Sums of squares for a spin-½ chain of period two with XIZ, YY and X terms

Each cell n ∈ ℤ has two spins ½, with Pauli matrices (Xₙ, Yₙ, Zₙ) and (X′ₙ, Y′ₙ, Z′ₙ), and

H = Σₙ [XₙZₙ₊₁ − YₙY′ₙ − 1.5 Xₙ].

Bound the ground-state energy per cell, e, by writing H as a constant plus squares.

Bounds are rounded outwards (lower ones down, upper ones up). Gaps come from the printed numbers.

Term by term, e ≥ −3.5. Anticommuting terms do better: (X₁Z₂ − Y₂Y′₂ − 1.5X₂)² = 4.25, so e ≥ −√4.25 ≥ −2.062.

A square A†A has a nonnegative mean, and a Pauli string's lies in [−1, 1]. Write ≃ for equality once summed over translates.
A = 4 − 3X₂ − 2Y₂Y′₂ + 2X₁Z₂ has A†A = 33 − 24X₂ − 16Y₂Y′₂ + 16X₁Z₂ ≃ 33 − 24X₁ − 16Y₁Y′₁ + 16X₁Z₂.
The summand of H is then ≃ 0.0625 A†A − 2.0625, so e ≥ −2.0625. That does no better than the anticommuting sets.

Matrix-product states of bond dimension χ give e ≤ −2.0069 (χ = 2) and −2.00816 (χ = 4 to 32). The best product state found has −1.97019, which puts the correlation energy at about 0.03797. Gaps to −2.00816 below are fractions of that.

A semidefinite program finds the best squares built from all strings, of limited length, in a window of sites (ordered 1, 1′, 2, …), with leftover terms of H bounded by their size:

most factors | most sites spanned | window | strings | e ≥ | gap | time
1 | 1 | 4 | 13 | −2.167 | 418% | 0.03 s
1 | 1 | 12 | 37 | −2.132 | 326% | 0.03 s
2 | 2 | 4 | 40 | −2.062 | 142% | 0.03 s
2 | 2 | 10 | 112 | −2.0153 | 19% | 0.07 s
2 | 3 | 6 | 100 | −2.0103 | 5.6% | 0.08 s
3 | 3 | 4 | 112 | −2.062 | 142% | 0.05 s
3 | 3 | 6 | 208 | −2.0103 | 5.6% | 0.2 s
2 | 3 | 10 | 184 | −2.00877 | 1.6% | 0.3 s
3 | 3 | 8 | 304 | −2.00854 | 1.0% | 0.5 s
3 | 3 | 12 | 496 | −2.00845 | 0.76% | 3 s
3 | 4 | 6 | 397 | −2.0103 | 5.6% | 0.6 s
4 | 4 | 6 | 640 | −2.0103 | 5.6% | 1 s

So −2.00845 ≤ e ≤ −2.00816. The lower bound comes from the row (3, 3, 12), by a separate certificate that is not printed. The row (3, 3, 8) falls from −2.00854 to −2.00900 when the squares may not use Zₙ anywhere, −2.00884 without ZₙY′ₙ, −2.00882 without Xₙ, −2.00869 without Yₙ, −2.00863 without the identity, −2.00862 without YₙY′ₙ, −2.00861 without XₙY′ₙ and −2.00858 without Y′ₙ. Other strings, which it uses no more than these, were not tested.

uncertified mean | best row's optimum | trial state
XₙZₙ₊₁ | −0.367 | −0.366
YₙY′ₙ | 0.465 | 0.465
Xₙ | 0.784 | 0.785